Two-electron density-matrix bounds for H₂SiBH with B–H1 at 1.4 Å, (10e, 11o)

The model geometry is planar C2v, with these bond lengths in Å: B–Si 1.83; B–H1 1.19; Si–H2, Si–H3 1.48. Angles: Si–B–H1 180°, H2–Si–B 121°. From there B–H1 is set to 1.4 Å, the pieces moving rigidly. H is the Coulomb Hamiltonian of 10 electrons in the 11 natural orbitals of a ¹A₁ CASSCF/cc-pVDZ solution, with 6 inner orbitals (4 a₁, 1 b₁, 1 b₂) kept full. This finite model is defined by its integrals in double precision, and its lower bounds say nothing about the continuum.

Orbitals (C2v labels; main atomic weights):
1 (a₁): σ(B–Si, Si–H); Si 3s 48%, H2/H3 1s 40%
2 (b₂): σ(Si–H); H2/H3 1s 56%, Si 3p 43%
3 (a₁): σ(B–H1); H1 1s 46%, B 2s 32%
4 (a₁): σ(B–Si); Si 3p 37%, B 2p 29%, B 2s 19%
5 (b₁): π(B–Si); Si 3p 52%, B 2p 47%
6 (b₁): π*(B–Si); B 2p 52%, Si 3p 47%
7 (a₁): σ*(B–Si, B–H, Si–H); B 2s 30%, Si 3s 26%, H1 1s 23%
8 (a₁): σ*(B–Si, B–H, Si–H); H1 1s 25%, B 2p 22%, Si 3s 22%
9 (b₂): σ*(Si–H); B 2p 36%, Si 3p 27%
10 (a₁): σ*(B–Si); Si 3p 51%, B 2p 20%
11 (b₂): σ*(Si–H); B 2p 31%, Si 3p 24%, non-valence 29%

The determinant Φ with occupations |22222000000⟩ lies at −315.2198 hartree. E is H's lowest singlet eigenvalue, in millihartree (mEh) from there, and −E will be called the correlation energy. How closely does each positivity condition bound E, and what does it forbid?

Energy bounds are rounded outwards (lower ones down, upper ones up). The gaps and percentages that follow come from the printed numbers, and are rounded down where marked ≥.

⟨H⟩ is linear in the one- and two-electron density matrices (the moments), so its minimum under conditions that every state obeys is a lower bound, here certified in interval arithmetic. The minimizing moments are called the optimum. With annihilators a, occupations n = a†a and their total N, ⟨B†B⟩ ≥ 0 for any linear combination B of monomials aa (D), a†a† (Q) or a†a (G). For aaa (T1) or a†aa (T2), the three-electron terms cancel in ⟨B†B + BB†⟩ ≥ 0. The moments are spin-invariant, and obey the sum rules ⟨X(N − 10)⟩ = ⟨XS_z⟩ = 0 for X = 1 or a†a. So the 10 electrons form 15 singlet and 30 triplet pairs, and the 12 holes 21 and 45. The 1,225 distinct moments fill blocks of these sizes.
operators | A₁ | A₂ | B₁ | B₂
D, Q, spin 0 | 30 | 6 | 12 | 18
D, Q, spin 1 | 19 | 6 | 12 | 18
G, spin 0 | 49 | 12 | 24 | 36
G, spin 1 | 49 | 12 | 24 | 36
T1, spin 1/2 | 148 | 72 | 92 | 128
T1, spin 3/2 | 44 | 36 | 36 | 49
T2, spin 1/2 | 450 | 216 | 278 | 387
T2, spin 3/2 | 192 | 108 | 128 | 177

H couples Φ by V = 97 mEh to a function with occupations |22220200000⟩ that lies Δ = 427 above it, so those two alone reach about Δ/2 − √(V² + Δ²/4) = −21. Full CI (15,800 ¹A₁ functions) gives a state Ψ with the leading weights |22222000000⟩ 0.893, |22220200000⟩ 0.032, |22022011000⟩ 0.0054, |22211110000⟩ 0.0054, |22202000200⟩ 0.0054, |22211100010⟩ 0.0050 and occupations 1.980, 1.970, 1.965, 1.954, 1.907, 0.092, 0.043, 0.031, 0.031, 0.018, 0.010. Ψ proves E ≤ −110.134 and is numerically exact, so a lower bound's gap to that is its own slack. Among cheaper upper bounds, CISD (163 functions) gives −101.4, CISDT (959 functions) gives −102.5 and CISDTQ (3,579 functions) gives −109.82.

In the ladder, Pauli caps each spin orbital at one electron. An eigenvalue is the least value of a condition's mean square over B with coefficients of norm 1, and the last column has those below −10⁻⁵ of the next two conditions, at each optimum.
conditions | E ≥ | gap | gap over −E | seconds | eigenvalues
D | −5535 | 5424.866 | 4926% | 0.7 | Q −3.9, G −20
D+Pauli | −4102 | 3991.866 | 3625% | 0.6 | Q −1.0, G −7.1
DQ | −1780 | 1669.866 | 1516% | 0.6 | G −3.8, T1 −0.50
DG | −147.4 | 37.266 | 34% | 0.9 | Q −0.049, T1 −0.048
DQG | −141.0 | 30.866 | 28% | 1.1 | T1 −0.018, T2 −0.026
DQG+T1 | −122.35 | 12.216 | 11% | 3.2 | T2 −0.0072
DQG+T2 | −110.950 | 0.816 | 0.74% | 25 | –
DQG+T1+T2 | −110.950 | 0.816 | 0.74% | 23 | –

D alone lets orbital 3 [σ(B–H1)] hold 4.65 electrons, and Pauli closes 26% of the D gap.

The D+Pauli optimum violates Q, for example on orbital 3 [σ(B–H1)]. For B = a†₃↑a†₃↓, B†B = (1−n₃↑)(1−n₃↓) = 1 − n₃↑ − n₃↓ + n₃↑n₃↓ has the mean 0.013 in Ψ, but −0.922 in that optimum. In all, Q closes 58% of the D+Pauli gap. Imposing this inequality alone gives E ≥ −3789, or 13% of the gain from Q.

The DQ optimum violates G, for example on orbitals 5 [π(B–Si)] and 6 [π*(B–Si)]. For B = a†₅↑a₆↑, B†B = (1−n₅↑)n₆↑ = n₆↑ − n₅↑n₆↑ has the mean 0.042 in Ψ, but −1.149 in that optimum. In all, G closes 98% of the DQ gap. Imposing this inequality alone gives E ≥ −1775, or 0.3% of the gain from G. All of G on these 2 orbitals gives E ≥ −1773, or 0.4% of that gain.

The DG optimum violates Q, for example on orbitals 3 [σ(B–H1)], 5 [π(B–Si)] and 6 [π*(B–Si)]. Take B₁ = a†₆↑a†₆↓, B₂ = a†₅↑a†₅↓ and B₃ = a†₃↑a†₃↓.
rounded mean of | Ψ | DG
B₁†B₁ = (1−n₆↑)(1−n₆↓) = 1 − n₆↑ − n₆↓ + n₆↑n₆↓ | 0.944 | 0.937
B₂†B₂ = (1−n₅↑)(1−n₅↓) = 1 − n₅↑ − n₅↓ + n₅↑n₅↓ | 0.036 | 0.038
B₃†B₃ = (1−n₃↑)(1−n₃↓) = 1 − n₃↑ − n₃↓ + n₃↑n₃↓ | 0.013 | 0.020
B₁†B₂ = a₆↓a₆↑a†₅↑a†₅↓ = a†₅↑a†₅↓a₆↓a₆↑ | −0.180 | −0.181
B₁†B₃ = a₆↓a₆↑a†₃↑a†₃↓ = a†₃↑a†₃↓a₆↓a₆↑ | −0.016 | −0.076
B₂†B₃ = a₅↓a₅↑a†₃↑a†₃↓ = a†₃↑a†₃↓a₅↓a₅↑ | 0.004 | −0.006
For B = B₁ + 4B₂ + 3B₃, the last column gives ⟨B†B⟩ = 0.937 + 16×0.038 + 9×0.020 − 8×0.181 − 6×0.076 − 24×0.006 = −0.323, against 0.197 in Ψ. In all, Q closes 17% of the DG gap. Imposing this 3×3 block alone gives E ≥ −147.2, or 3.1% of the gain from Q. All of Q on these 3 orbitals gives E ≥ −147.2, or 3.1% of that gain.

The DQG optimum violates T1, for example on orbitals 3 [σ(B–H1)], 5 [π(B–Si)] and 6 [π*(B–Si)]. For B = a₆↑a₅↑a₃↑ (braces are anticommutators), {B†, B} = n₃↑n₅↑n₆↑ + (1−n₃↑)(1−n₅↑)(1−n₆↑) = 1 − n₃↑ − n₅↑ − n₆↑ + n₃↑n₅↑ + n₃↑n₆↑ + n₅↑n₆↑ has the mean 0.002 in Ψ, but −0.004 in that optimum. In all, T1 closes 60% of the DQG gap. Imposing this inequality alone gains next to nothing. All of T1 on these 3 orbitals gives E ≥ −140.8, or 1.1% of the gain from T1.

The DQG optimum violates T2, for example on orbitals 3 [σ(B–H1)] and 5 [π(B–Si)]. For B = a†₃↓a₅↑a₃↑, {B†, B} = n₃↑(1−n₃↓)n₅↑ + (1−n₃↑)n₃↓(1−n₅↑) = n₃↓ − n₃↑n₃↓ + n₃↑n₅↑ − n₃↓n₅↑ has the mean 0.002 in Ψ, but −0.004 in that optimum. In all, T2 closes 97% of the DQG gap. Imposing this inequality alone gives E ≥ −140.7, or 1.0% of the gain from T2. All of T2 on these 2 orbitals gives E ≥ −140.7, or 1.0% of that gain.

The DQG+T1 optimum violates T2, for example on orbitals 3 [σ(B–H1)], 4 [σ(B–Si)], 5 [π(B–Si)], 6 [π*(B–Si)] and 7, 8 [σ*(B–Si, B–H, Si–H)]. Take B₁ = a†₇↓a₄↑a₃↑, B₂ = a†₅↓a₆↑a₃↑, B₃ = a†₃↓a₈↑a₃↑ and B₄ = a†₃↓a₇↑a₃↑.
rounded mean of | Ψ | DQG+T1
{B₁†, B₁} = n₃↑n₄↑(1−n₇↓) + (1−n₃↑)(1−n₄↑)n₇↓ = n₇↓ + n₃↑n₄↑ − n₃↑n₇↓ − n₄↑n₇↓ | 0.94987 | 0.95571
{B₂†, B₂} = n₃↑(1−n₅↓)n₆↑ + (1−n₃↑)n₅↓(1−n₆↑) | 0.04999 | 0.05139
{B₃†, B₃} = n₃↑(1−n₃↓)n₈↑ + (1−n₃↑)n₃↓(1−n₈↑) | 0.00403 | 0.00434
{B₄†, B₄} = n₃↑(1−n₃↓)n₇↑ + (1−n₃↑)n₃↓(1−n₇↑) | 0.00341 | 0.00333
{B₁†, B₂} = −[n₃↑ + (1−n₃↑)]a†₄↑a†₅↓a₇↓a₆↑ = −a†₄↑a†₅↓a₇↓a₆↑ | 0.01654 | 0.01355
{B₁†, B₃} = −[n₃↑ + (1−n₃↑)]a†₃↓a†₄↑a₈↑a₇↓ = −a†₃↓a†₄↑a₈↑a₇↓ | −0.02097 | −0.02499
{B₁†, B₄} = [n₃↑ + (1−n₃↑)]a†₃↓a†₄↑a₇↓a₇↑ = a†₃↓a†₄↑a₇↓a₇↑ | −0.00998 | −0.01515
{B₂†, B₃} = −[n₃↑ + (1−n₃↑)]a†₃↓a†₆↑a₈↑a₅↓ = −a†₃↓a†₆↑a₈↑a₅↓ | 0.00520 | 0.00802
{B₂†, B₄} = −[n₃↑ + (1−n₃↑)]a†₃↓a†₆↑a₇↑a₅↓ = −a†₃↓a†₆↑a₇↑a₅↓ | 0.00663 | 0.00905
{B₃†, B₄} = [n₃↑(1−n₃↓) − (1−n₃↑)n₃↓]a†₈↑a₇↑ = (n₃↑ − n₃↓)a†₈↑a₇↑ | −0.00028 | −0.00026
For B = B₁ − 6B₂ + 15B₃ + 18B₄, the last column gives ⟨B†B + BB†⟩ = 0.95571 + 36×0.05139 + 225×0.00434 + 324×0.00333 − 12×0.01355 − 30×0.02499 − 36×0.01515 − 180×0.00802 − 216×0.00905 − 540×0.00026 = −0.13533, against 1.05496 in Ψ. In all, T2 closes 93% of the DQG+T1 gap. Imposing this 4×4 block alone gains next to nothing. All of T2 on these 6 orbitals gives E ≥ −121.88, or 4.1% of the gain from T2.

The optima's moments, here and above, are uncertified. In this selection, n with no arrow counts both spins, and S is an orbital's spin.
rounded mean of | Ψ | DQG+T1+T2 | DQG+T1 | DQG | DQ
n₁ | 1.980 | 1.980 | 1.976 | 1.967 | 1.019
n₂ | 1.970 | 1.969 | 1.964 | 1.962 | 1.008
n₃ | 1.965 | 1.965 | 1.960 | 1.954 | 1.000
n₄ | 1.954 | 1.952 | 1.946 | 1.946 | 1.005
n₅ | 1.907 | 1.905 | 1.887 | 1.870 | 0.991
n₆ | 0.092 | 0.093 | 0.101 | 0.111 | 0.987
n₇ | 0.043 | 0.044 | 0.053 | 0.056 | 0.955
n₈ | 0.031 | 0.032 | 0.035 | 0.040 | 0.984
n₉ | 0.031 | 0.032 | 0.047 | 0.053 | 0.877
n₁₀ | 0.018 | 0.018 | 0.020 | 0.026 | 0.748
n₁₁ | 0.010 | 0.010 | 0.011 | 0.015 | 0.427
a†₆↑a†₆↓a₅↓a₅↑ | −0.180 | −0.180 | −0.183 | −0.178 | −0.132
a†₉↑a†₉↓a₄↓a₄↑ | −0.075 | −0.076 | −0.080 | −0.089 | −0.394
a†₇↑a†₇↓a₃↓a₃↑ | −0.060 | −0.060 | −0.063 | −0.061 | −0.004
S₇·S₈ | −0.007 | −0.007 | −0.006 | −0.008 | 0.178
S₅·S₆ | −0.007 | −0.007 | −0.006 | −0.008 | 1.218

So −110.950 ≤ E ≤ −110.134. CISD provably holds at least 101.4/141.0 ≥ 71.9% of the correlation energy by DQG, and 101.4/110.950 ≥ 91.3% by DQG+T1+T2.